Two-sided Dirac bounds for a muon bound to an exponential Er nucleus

In the continuum in three dimensions (ħ = c = 1, unit mass), the radial Dirac equations are G′ + κG/r = (1 + E − V)F and F′ − κF/r = (1 − E + V)G, with V = −0.496[1/r − (1/r + 0.64)e^(−1.28r)]. This models a fixed nucleus with Z = 68, with rounded parameters and no other forces, and mc² is taken as 105.7 MeV. Bound the lowest level above −1 for κ = −1 (1s1/2), κ = −2 (2p3/2) and κ = 1 (2p1/2). Errors are relative to the binding energy 1 − E.

Bounds are rounded outwards (lower ones down, upper ones up). Errors come from the printed numbers.

Eliminating F shows that Q = ∫[(G′ + κG/r)²/(1 + E − V) + (1 − E + V)G²] dr vanishes on an eigenfunction. Its denominator is positive for E > −1, as V ≤ 0. Completing the square with any guess y(r) for −F/G gives Q ≥ ∫(1 + y²)(L − E)G² dr, where L = V + (1 − y² + y′ − 2κy/r)/(1 + y²). So E ≥ inf L. Since Q falls as E rises, any G with Q < 0 at a trial energy under 1 puts a level below it (Talman's minimax). Averages are taken in G². From a simple start, and with coefficients from convex optimization, each step adds the term that does best and can be rounded and proved in interval arithmetic, with near ties going to the shorter formula. A few of the others, picked by rank, are compared with it, using unrounded and uncertified optima. The tables give L at a few radii, the lower bound's error, and the time to round and prove it. Errors are measured from the middle of a validated node count's interval.

Take κ = −1 (1s1/2). As V ≥ −0.496/r, E ≥ √(1 − 0.496²) ≥ 0.8683 (63%).
1. With y = 0.18, L = V + (0.9676 + 0.36/r)/1.0324 ≥ 0.8983, tightest at r ≈ 2.8.
2. Adding e^(−0.5r) removes 97% of the error. That gain would be 82% as large with r e^(−0.2r) and 36% with 1/(5 + r). With y = 0.1865 − 0.186e^(−0.5r), y′ + 2y/r = 0.373/r + 0.093(r − 4)e^(−0.5r)/r and L ≥ 0.91836, tightest at r ≈ 1.9 and 5.8.
3. Adding r e^(−2r) removes 42% of the error. That gain would be 69% as large with r/(0.25 + r²) and under 1% with r/(2 + r). With y = 0.1853 − 0.1834e^(−0.5r) − 0.023r e^(−2r), y′ + 2y/r = 0.3706/r + 0.0917(r − 4)e^(−0.5r)/r + 0.023(2r − 3)e^(−2r) and L ≥ 0.91863, tightest at r ≈ 2.1 and 5.4.
4. Adding r e^(−0.2r) removes 43% of the error. That gain would be 66% as large with e^(−0.05r) and 13% with e^(−2r). With y = 0.2 − 0.197e^(−0.5r) − 0.0284r e^(−2r) − 0.00682r e^(−0.2r), y′ + 2y/r = 0.4/r + 0.0985(r − 4)e^(−0.5r)/r + 0.0284(2r − 3)e^(−2r) + 0.001364(r − 15)e^(−0.2r) and L ≥ 0.91879, tightest at r ≈ 2.3 and 6.5.
A node count gives 0.9190029 < E < 0.9190030.
step | L(0.8) | L(2.2) | L(4.1) | L(6.8) | L(10) | error | time
1 | 1.0898 | 0.9028 | 0.9036 | 0.9156 | 0.9225 | 26% | 20 ms
2 | 0.92514 | 0.91848 | 0.91876 | 0.91852 | 0.92047 | 0.79% | 0.1 s
3 | 0.91998 | 0.91864 | 0.91879 | 0.91894 | 0.92107 | 0.46% | 0.2 s
4 | 0.92045 | 0.91880 | 0.91902 | 0.91880 | 0.91922 | 0.26% | 0.5 s
G = r e^(−0.31r) has ⟨V⟩ ≈ −0.126357 and ⟨0.31²/(1.9207 − V)⟩ ≈ 0.046986, whose sum is below −0.0793, so E ≤ 0.9207 (2.1%). G = r e^(−0.369√(r² + 4)) has ⟨V⟩ ≈ −0.13078522 and ⟨(0.369r/√(4 + r²))²/(1.919034 − V)⟩ ≈ 0.04981909, whose sum is below −0.080966, so E ≤ 0.919034 (0.038%). The Schrödinger equation gives about 0.919732, rest mass included, which these bounds exclude even without the node count.

Take κ = −2 (2p3/2). As V ≥ −0.496/r, E ≥ √(1 − (0.496/2)²) ≥ 0.96876 (3.0%).
1. With y = 0.125, L = V + (0.984375 + 0.5/r)/1.015625 ≥ 0.96875, tightest at r ≈ 6.9.
2. Adding e^(−0.5r) removes 77% of the error. That gain would be about as large with r/√(4 + r²). With y = 0.1223 − 0.083e^(−0.5r), y′ + 4y/r = 0.4892/r + 0.0415(r − 8)e^(−0.5r)/r and L ≥ 0.96945, tightest at r ≈ 10.
3. Adding r/√(4 + r²) removes 44% of the error. That gain would be 50% as large with r e^(−2r). With y = 0.04 − 0.03e^(−0.5r) + 0.08372r/√(4 + r²), y′ + 4y/r = 0.16/r + 0.015(r − 8)e^(−0.5r)/r + 0.33488(5 + r²)/(4 + r²)^(3/2) and L ≥ 0.96954, tightest at r ≈ 4.2 and 13.
A node count gives 0.96965666 < E < 0.96965667.
step | L(3) | L(5.8) | L(9.6) | L(15) | L(20) | error | time
1 | 0.97838 | 0.96883 | 0.96885 | 0.96898 | 0.96905 | 3.0% | 20 ms
2 | 0.96979 | 0.96972 | 0.96946 | 0.96963 | 0.96983 | 0.68% | 0.1 s
3 | 0.97029 | 0.96966 | 0.96958 | 0.96955 | 0.96958 | 0.38% | 0.2 s
G = r² e^(−0.24r) has ⟨V⟩ ≈ −0.05871175 and ⟨0.24²/(1.969692 − V)⟩ ≈ 0.02840295, whose sum is below −0.030308, so E ≤ 0.969692 (0.12%). G = r² e^(−0.25√(r² + 4)) has ⟨V⟩ ≈ −0.059226427 and ⟨(0.25r/√(4 + r²))²/(1.9696597 − V)⟩ ≈ 0.028886032, whose sum is below −0.0303403, so E ≤ 0.9696597 (0.010%).

Take κ = 1 (2p1/2).
1. With y = −1.31/r + 0.11, y′ − 2y/r = 3.93/r² − 0.22/r and L ≥ 0.9658, tightest at r ≈ 6.8.
2. Adding r/(0.25 + r²) removes 97% of the error. That gain would be 98% as large with r/(0.5 + r). With y = −0.96/r + 0.124 − 0.5018r/(0.25 + r²), y′ − 2y/r = 2.88/r² − 0.248/r + 2.0072(1 + 12r²)/(1 + 4r²)² and L ≥ 0.968408, tightest at r ≈ 4.5 and 11.
A node count gives 0.96849843 < E < 0.96849844.
step | L(2) | L(5.4) | L(9.1) | L(14) | L(20) | error | time
1 | 1.0104 | 0.9664 | 0.9664 | 0.9684 | 0.9701 | 8.6% | 70 ms
2 | 0.96975 | 0.968435 | 0.968420 | 0.968443 | 0.968590 | 0.29% | 0.3 s
G = r² e^(−0.25r) has ⟨V⟩ ≈ −0.06105884 and ⟨(3/r − 0.25)²/(1.968523 − V)⟩ ≈ 0.02958162, whose sum is below −0.031477, so E ≤ 0.968523 (0.078%). G = r² e^(−0.256√(r² + 1)) has ⟨V⟩ ≈ −0.061904506 and ⟨(3/r − 0.256r/√(1 + r²))²/(1.9685036 − V)⟩ ≈ 0.030408088, whose sum is below −0.0314964, so E ≤ 0.9685036 (0.016%).

Without the node counts, the best bounds above put E(−2) − E(−1) between 5.338 and 5.377 MeV, and E(1) − E(−2) between −0.133 and −0.109 MeV, which fixes the sign of this spin–orbit splitting.